A one-dimensional cluster A₃B₃ with contact forces

The real line holds three bosons A of mass 1 and three bosons B of mass 1. H = Σpᵢ²/2mᵢ + Σgᵢⱼδ(xᵢ − xⱼ) over 15 pairs (ħ = 1), where g(AA) = −3, g(AB) = −1 and g(BB) = −2. Is A₃B₃ stable, and where is the bottom E of its spectrum?

Decimal bounds, including those on the margin of stability, are rounded outwards (lower ones down, upper ones up). Percentages come from the printed bounds.

A pair of reduced mass μ has the cusp exp(−κ|x|), with κ = −μg: κ(AA) = 3 × 1/2 = 3/2, κ(AB) = 1 × 1/2 = 1/2 and κ(BB) = 2 × 1/2 = 1. So A₂ is bound at −½ × 3/2 × 3 = −9/4, AB is bound at −½ × 1/2 × 1 = −1/4 and B₂ is bound at −½ × 1 × 2 = −1.

Hall–Post: the internal kinetic energy is the sum of the pairs' relative ones with weights (mᵢ + mⱼ)/6, and each weight divides that pair's energy. That gives E ≥ −3 × (9/4)/(1/3) − 9 × (1/4)/(1/3) − 3 × 1/(1/3) = −36.

Barta: E is at least the least Hψ/ψ of any positive ψ. The product ψ of the 15 cusps cancels every δ, and decays in each gap at the rate a = Σκ of the pairs spanning it. With vᵢ = −∂ᵢ ln ψ/mᵢ, the ten orderings up to reflection have
ordering | a | v | Hψ/ψ = −Σ½mv² | probability
AAABBB | 9/2, 6, 9/2, 5, 7/2 | −9/2, −3/2, 3/2, −1/2, 3/2, 7/2 | −79/4 | 0.1988
AABABB | 9/2, 6, 15/2, 5, 7/2 | −9/2, −3/2, −3/2, 5/2, 3/2, 7/2 | −91/4 | 0.1193
AABBAB | 9/2, 6, 15/2, 7, 7/2 | −9/2, −3/2, −3/2, 1/2, 7/2, 7/2 | −99/4 | 0.0852
AABBBA | 9/2, 6, 15/2, 7, 9/2 | −9/2, −3/2, −3/2, 1/2, 5/2, 9/2 | −103/4 | 0.0663
ABAABB | 9/2, 7, 15/2, 5, 7/2 | −9/2, −5/2, −1/2, 5/2, 3/2, 7/2 | −95/4 | 0.1022
ABABAB | 9/2, 7, 15/2, 7, 7/2 | −9/2, −5/2, −1/2, 1/2, 7/2, 7/2 | −103/4 | 0.0730
ABABBA | 9/2, 7, 15/2, 7, 9/2 | −9/2, −5/2, −1/2, 1/2, 5/2, 9/2 | −107/4 | 0.0568
ABBAAB | 9/2, 7, 15/2, 7, 7/2 | −9/2, −5/2, −1/2, 1/2, 7/2, 7/2 | −103/4 | 0.0730
BAAABB | 7/2, 7, 15/2, 5, 7/2 | −7/2, −7/2, −1/2, 5/2, 3/2, 7/2 | −91/4 | 0.1315
BAABAB | 7/2, 7, 15/2, 7, 7/2 | −7/2, −7/2, −1/2, 1/2, 7/2, 7/2 | −99/4 | 0.0939
The least value, in ABABBA, proves E ≥ −107/4 = −26.7500. The probabilities go as 1/Πa, and averaging with their unrounded values gives E ≤ −75952/3235 ≤ −23.4782.

The v need not be a gradient. Squaring ∂ᵢ + mᵢvᵢ proves E ≥ −max Σ½mv² whenever the separation speeds of two neighbours, before and after their exchange, add up to at least −2g: 6 for AA, 2 for AB and 4 for BB. The optimum rounds to this, with v reversed and negated in mirror images.
ordering | v | Σ½mv²
AAABBB | −4.88, −1.88, 1.12, −0.11, 1.89, 3.89 | 23.65975
AABABB | −4.68, −1.68, −1.19, 2.04, 1.74, 3.74 | 23.65885
AABBAB | −4.55, −1.55, −1.27, 0.73, 3.03, 3.59 | 23.6599
AABBBA | −4.44, −1.44, −1.39, 0.61, 2.61, 4.05 | 23.653
ABAABB | −4.47, −2.32, −0.81, 2.19, 1.7, 3.7 | 23.69775
ABABAB | −4.32, −2.35, −0.63, 0.64, 3.13, 3.53 | 23.6246
ABABBA | −4.21, −2.44, −0.49, 0.51, 2.51, 4.11 | 23.68505
ABBAAB | −4.24, −2.44, −0.44, 0.29, 3.29, 3.52 | 23.7117
BAAABB | −3.47, −3.62, −0.62, 2.38, 1.66, 3.66 | 23.67265
BAABAB | −3.46, −3.43, −0.43, 0.57, 3.29, 3.49 | 23.62525
In AAABBB, for instance, AA has 2 × 3 = 6, AB has −1.23 + 3.23 = 2 with AABABB and BB has 2 × 2 = 4. Hence E ≥ −23.7117.

For an upper bound, let the rate in a gap depend freely on the two groups that it separates: a = 4.5 for A–A₂B₃, 3.6 for B–A₃B₂, 6.2 for A₂–AB₃, 6.9 for AB–A₂B₂, 5.3 for B₂–A₃B, 5.2 for A₃–B₃ and 7.5 for A₂B–AB₂.
ordering | probability, rounded to sum to 1 | v | Σ½mv² | contacts Σga
AAABBB | 0.1669 | −4.5, −1.7, 1, −0.1, 1.7, 3.6 | 20.00 | −13.5 − 18.6 − 5.2 − 10.6 − 7.2 = −55.1
AABABB | 0.1157 | −4.5, −1.7, −1.3, 2.2, 1.7, 3.6 | 22.76 | −13.5 − 6.2 − 7.5 − 5.3 − 7.2 = −39.7
AABBAB | 0.0889 | −4.5, −1.7, −1.3, 0.6, 3.3, 3.6 | 24.52 | −13.5 − 6.2 − 15 − 6.9 − 3.6 = −45.2
AABBBA | 0.0711 | −4.5, −1.7, −1.3, 0.6, 2.4, 4.5 | 25.60 | −13.5 − 6.2 − 15 − 13.8 − 4.5 = −53
ABAABB | 0.1040 | −4.5, −2.4, −0.6, 2.2, 1.7, 3.6 | 23.53 | −4.5 − 6.9 − 22.5 − 5.3 − 7.2 = −46.4
ABABAB | 0.0799 | −4.5, −2.4, −0.6, 0.6, 3.3, 3.6 | 25.29 | −4.5 − 6.9 − 7.5 − 6.9 − 3.6 = −29.4
ABABBA | 0.0639 | −4.5, −2.4, −0.6, 0.6, 2.4, 4.5 | 26.37 | −4.5 − 6.9 − 7.5 − 13.8 − 4.5 = −37.2
ABBAAB | 0.0799 | −4.5, −2.4, −0.6, 0.6, 3.3, 3.6 | 25.29 | −4.5 − 13.8 − 7.5 − 20.7 − 3.6 = −50.1
BAAABB | 0.1299 | −3.6, −3.3, −0.6, 2.2, 1.7, 3.6 | 22.45 | −3.6 − 20.7 − 22.5 − 5.3 − 7.2 = −59.3
BAABAB | 0.0998 | −3.6, −3.3, −0.6, 0.6, 3.3, 3.6 | 24.21 | −3.6 − 20.7 − 7.5 − 6.9 − 3.6 = −42.3
The unrounded entries give E ≤ −23.5795, and sums of 3, 8 and 24 such functions, which lack in–out correlation between identical particles, give −23.5922, −23.6058 and −23.6099 (0.92 s).

Against E ≤ −23.6099, relative gaps are 52% for Hall–Post, 13% for Barta and 0.23% for the unrounded v, whose bound is −23.6645 (30 ms). Uncertified, the optimum's multipliers (and the trial state) give probability 0.145 (0.160) to AAABBB, 0.131 (0.132) to BAAABB and 0.109 (0.114) to AABABB, the trial state's three likeliest orderings, while ⟨δ⟩ is 2.33 (2.31) for AA, 1.71 (1.71) for AB and 1.83 (1.82) for BB.

The same bound on the fragments gives thresholds of at least −15.7505 for B + A₃B₂, −13 for A₃ + B₃, at least −12.1600 for B₂ + A₃B, at least −11.7585 for A + A₂B₃, at least −8.1485 for A₂ + AB₃, at least −6.3260 for AB + A₂B₂ and at least −5.1030 for A₂B + AB₂. So A₃B₃ is stable, by at least 7.8594, or about 33% of |E|.